The vertical singlet–triplet gap of thiophenolate, by partitioning

Thiophenolate, C₆H₅S⁻, is the planar ring C(S)–CH–CH–CH–CH–CH, numbered 1 to 6 in that order, with S7 on C1. The ring atoms lie on a circle in the yz plane, with z pointing from its centre to C1 and numbers increasing from +z towards +y, and outside bonds are radial. Its bonds, and their symmetric copies, are C1–C2 = 1.43, C2–C3 = 1.39, C3–C4 = 1.40, C1–S7 = 1.74 and C–H = 1.09 Å. Ĥ is the Coulomb Hamiltonian of 8 π electrons (50 more are frozen) in 7 orbitals: π₁² π₂² π₃² π₄² of Hartree–Fock (RHF) in cc-pVDZ, and the 3 virtual π combinations closest to the STO-3G space. Its rounded integrals define a finite-basis problem, not the continuum one. Energies are in mEh, with totals counted from E(RHF) = −627.683 Eh. The Fock levels are π₁ −343, π₂ −203 (28% on C1), π₃ −184 (26% each on C3 and C5), π₄ −71 (63% on S7), π₅ 402 (26% each on C2 and C6), π₆ 406 (36% on C1) and π₇ 623 (20% on C1). Percentages are uncertified weights of orbitals on atoms and, below, of vectors in excitations i → a of the RHF determinant (only the largest are listed). The active orbitals are then relaxed to minimize the mean energy of the two states below (CASSCF), and keep their names.

Bound G = E(triplet) − E(singlet) between the lowest states of each spin in these orbitals (labels in C₂v), from growing sets of perturbatively selected configurations. Bounds are rounded outwards. Widths are taken from the printed bounds; other table entries, intermediate steps and diagnostics use unrounded values.

As an exception, the bounds on G come from the printed bounds on the two energies. The Ritz bound U is rounded up.

Each set starts from the heaviest configuration in its spin's lowest state, as found by an untimed diagonalization. The kept configurations give a Ritz bound U, with residual r. Replacing Ĥ's block among the others by anything smaller gives a lower bound, as a small Schur complement. Two choices are a flat floor q, and a scaled diagonal U + κ(D − U), with D each configuration's mean energy. The best q and κ are found from that whole block, and proved by Cholesky factorizations. For small r, the scaled bound is usually about U − e₂/κ, where e₂ = Σr²/(D − U) is the second-order correction.

The singlet (260 ¹A₁ states) starts from RHF's occupations. Its largest second-order terms are 10.3 (π₃² → π₅²), 9.31 (π₂ π₃ → π₅ π₆) and 6.59 (π₃ π₄ → π₅ π₆). With a residual norm of 215.04 and q = 137, the flat bound is 69.45 − √(67.55² + 215.04²) ≈ −156.0.
kept | ms | U | ‖r‖ | q | flat bound | e₂ | κ | scaled bound | state that limits κ
1 | 29 | 1.9 | 215 | 137 | −156.0 | 64.0 | 0.33 | −123.3 | 14% π₄² → π₆²
4 | 27 | −16.4 | 192 | 140 | −150.3 | 43.7 | 0.35 | −111.7 | 17% π₂ π₄ → π₆²
12 | 28 | −43.0 | 144 | 151 | −135.2 | 21.5 | 0.44 | −92.1 | 44% π₄ → π₆
29 | 28 | −59.4 | 84.8 | 181 | −96.2 | 6.06 | 0.53 | −72.1 | 20% π₄ → π₆
61 | 36 | −64.2 | 53.1 | 308 | −74.4 | 2.01 | 0.59 | −68.2 | 10% π₂² π₄ → π₅² π₆
117 | 48 | −66.0 | 30.2 | 438 | −68.4 | 0.593 | 0.64 | −67.2 | 13% π₂² π₄ → π₅² π₆
With 61 kept, the scaled bound is 1.4 under the uncertified −66.762, and the flat one 7.6. Plain U − e₂ is no bound: with 1 kept it gives −62.1, above that −66.762.

The triplet (290 ³A₁ states) starts from π₄ → π₆. Left outside is a state that is 77% π₃ → π₅, too low for a useful κ. With a residual norm of 217.74 and q = 108, the flat bound is 131.35 − √(23.35² + 217.74²) ≈ −87.7.
kept | ms | U | ‖r‖ | q | flat bound | e₂ | κ | scaled bound | state that limits κ
1 | 19 | 154.8 | 218 | 108 | −87.7 | – | – | – | 77% π₃ → π₅
6 | 21 | 130.6 | 198 | 122 | −76.8 | – | – | – | 86% π₃ → π₅
12 | 38 | 108.2 | 175 | 231 | −20.0 | 38.0 | 0.29 | 13.9 | 34% π₁ → π₆
30 | 36 | 95.3 | 156 | 258 | −18.1 | 28.7 | 0.36 | 19.6 | 33% π₁ → π₆
66 | 43 | 71.0 | 97.7 | 327 | 26.8 | 8.72 | 0.55 | 53.3 | 31% π₂ π₄ → π₅²
131 | 65 | 62.7 | 45.9 | 753 | 59.3 | 1.47 | 0.68 | 60.3 | 10% π₁ π₂² π₄ → π₅² π₆ π₇
With 66 kept, the scaled bound is 7.7 under the uncertified 61.001, and the flat one 34. Plain U − e₂ is no bound: with 12 kept it gives 70.2, above that 61.001. Ignoring the signs outside the kept 66, as Gershgorin's discs do, would cut κ from 0.55 to −0.31.

Factorizations show that no other symmetry of either spin in this space falls below its bound. Row by row, with the better lower bound, G lies in [−89.6, 278.1], [−60.4, 242.3], [56.9, 200.3], [79.0, 167.4], [117.5, 139.2] and [126.3, 129.9]. The last is [3.436, 3.535] eV, with a width of 2.8% of the uncertified |G| = 127.8 mEh. In this space the singlet is lower, as row 3 is the first to show.